The lowest Fᵉ level of three bosons on a centre of charge 10, by projecting the repulsion

Three identical spinless bosons of unit mass and charge −1 move around a fixed charge Z = 10. In the continuum and in atomic units, H = Σᵢ(pᵢ²/2 − 10/rᵢ) + Σᵢ<ⱼ 1/rᵢⱼ. The sector Fᵉ has L = 3 and even parity, with multiplets at E₁ ≤ E₂ ≤ …. Enclose E₁.

Bounds and ranges are rounded outwards (lower ends down, upper ends up), with the blocks' levels rounded down. The shares kept and each step's gap come from the printed numbers.

Without repulsion the orbitals lie at −50/n², and Fᵉ begins with 1s2p4f at −65.625; 1s2p5f at −64.5. So E₁ ≥ −65.625. As Z → ∞ the lowest level becomes 1s2p4f. The hydrogenic Slater integrals of 1s2p4f, in units of Z, are F⁰ = 59/243, G¹ = 112/2187 for 1s2p; F⁰ = 122069/1953125, G³ = 704/48828125 for 1s4f; F⁰ = 14713/236196, F² = 4085/413343, G² = 4784/1594323, G⁴ = 1040/531441 for 2p4f.

For a projector P on pair functions, Cauchy–Schwarz gives 1/r₁₂ ≥ P(P r₁₂ P)⁻¹P (Bazley). With a single function this replaces ⟨1/r₁₂⟩ by 1/⟨r₁₂⟩. At Z = 10 the three pairs of 1s2p4f Fᵉ are:
pair | number | ⟨1/r₁₂⟩ | ⟨r₁₂⟩ | share kept
1s2p P° | 1 | F⁰ + G¹/3 = 2.599 | 0.5108 | 75%
1s4f F° | 1 | F⁰ + G³/7 = 0.6250 | 1.806 | 89%
2p4f Fᵉ | 1 | F⁰ − F²/5 − 3G²/35 + G⁴/21 = 0.6015 | 1.874 | 89%
Summed over pairs, that keeps 3.05 of a repulsion of 3.83.

Let P cover all pairs from 1s, 2p, 4f, so that a boson outside this set feels no repulsion. Lower all omitted orbitals of each l to the first of them, written for instance ≥5f (Fox). This comparison Hamiltonian splits into blocks. The inner block, with all three in the set, has one state, at −62.581. The others have infinitely degenerate levels. Here are the lowest few, one for each symmetry of the core, which is named by its largest component:
1s2p P° + ≥5f: −60.543 − 50/25 ≥ −62.543
1s + ≥3d, ≥3d: −50.000 − 50/9 − 50/9 ≥ −61.112
1s4f F° + ≥3p: −52.572 − 50/9 ≥ −58.128
No such block undercuts −62.581, so E₁ ≥ −62.581.

Next we add hydrogenic shells or compact orbitals r^(l+j) exp(−8r), j = 0, 1, …, whose one-boson levels are also replaced by lower bounds. Compact (1,1) means one s and one p in all. At each step E₁ lies above the lesser of the two block columns, and below full CI in the same orbitals, all verified in interval arithmetic. Gaps are relative to 3.555, the best CI energy's rise above −65.625, and times leave out the integrals and the other moves.
step | added | states | inner block's lowest level | lowest other block | CI | gap | seconds | other moves tried, and their gaps
1 | 1s, 2p, 4f | 1 | −62.581 | P° + ≥5f at −62.543 | −61.799 | 22% | 0.07 | –
2 | compact (1,1) | 4 | −62.303 | P° + ≥5f at −62.262 | −61.904 | 11% | 0.04 | 3p, 5f: 14%
3 | compact (2,2,1) | 30 | −62.178 | P° + ≥5f at −62.136 | −61.948 | 6.5% | 0.04 | 3p, 5f: 6.6%
4 | 3p, 5f | 77 | −62.171 | P° + ≥6f at −61.521 | −62.056 | 3.2% | 0.04 | compact (3,3,2,1): 5.3%
5 | compact (3,3,2,1) | 264 | −62.144 | P° + ≥6f at −61.498 | −62.059 | 2.4% | 0.1 | 4p, 6f: 3.0%
6 | compact (5,4,3,2) | 655 | −62.127 | P° + ≥6f at −61.484 | −62.062 | 1.8% | 0.2 | 4p, 6f: 2.2%
7 | compact (7,6,5,4,3) | 3519 | −62.103 | P° + ≥6f at −61.470 | −62.067 | 1.0% | 0.5 | 4p, 6f: 1.7%
8 | 4p, 6f | 4460 | −62.102 | 1s + ≥3d, ≥3d at −61.112 | −62.069 | 0.93% | 1.8 | –
9 | 5p, 7f | 5532 | −62.102 | 1s + ≥3d, ≥3d at −61.112 | −62.070 | 0.90% | 1 | –
Thus −62.102 ≤ E₁ ≤ −62.070, from step 9.

These diagnostics are uncertified, and use unrounded values. The last CI state's repulsion of 3.28 comes mainly from the pair symmetries below. The fourth column is the share that the projection misses in each step's own CI state. The last is how far the lowest inner level, whichever state that then is, falls if this symmetry's repulsion is dropped.
symmetry | pairs | repulsion | missed at steps 1–9 | fall
P° | 1.00 | 2.29 | 25%, 6.5%, 3.4%, 3.2%, 2.3%, 1.7%, 1.1%, 1.1%, 1.1% | 2.42
F° | 1.00 | 0.506 | 11%, 11%, 11%, 2.5%, 1.3%, 0.71%, 0.13%, 0.11%, 0.10% | 0.537
Fᵉ | 1.00 | 0.489 | 11%, 11%, 11%, 3.3%, 2.7%, 2.1%, 0.75%, 0.73%, 0.73% | 0.512
In all 0.029 is missed, 86% of it in P° pairs, against a last gap of 0.032. Traces aside, the CI state (in brackets, the inner block's) has 1.000 (1.000) s, 1.000 (1.000) p and 1.000 (1.000) f bosons, and in unscreened orbitals it includes 88.8% (89.1%) 1s2p4f, 9.1% (8.8%) 1s2p5f, 1.1% (1.0%) 1s3p4f and 0.33% (0.30%) 1s2p6f.

A core with L = 0 and even parity can't couple with a free boson to Fᵉ. The Fᵉ continuum starts at the lowest P° level of two bosons, which a separate calculation puts in [−60.056, −60.055]. So E₁ is bound by 2.014 to 2.047. With the inner block's next level in place of its lowest, the lower bound on E₂ first clears −62.070 at step 4, with −61.521, and reaches −61.373 at step 9, which proves E₂ − E₁ ≥ 0.697.

Beyond first order, Δ = E₁ + (21/32)Z² − 0.38252Z lies in [−0.303, −0.270]. Projection and CI at other charges give:
Z = 6 (1s, 2p–3p, 3d, 4f–7f + 25 compact): E₁ in [−21.613, −21.599], Δ in [−0.284, −0.269]
Z = 18 (1s, 2p–5p, 4f–7f + 25 compact): E₁ in [−206.076, −206.010], Δ in [−0.337, −0.270]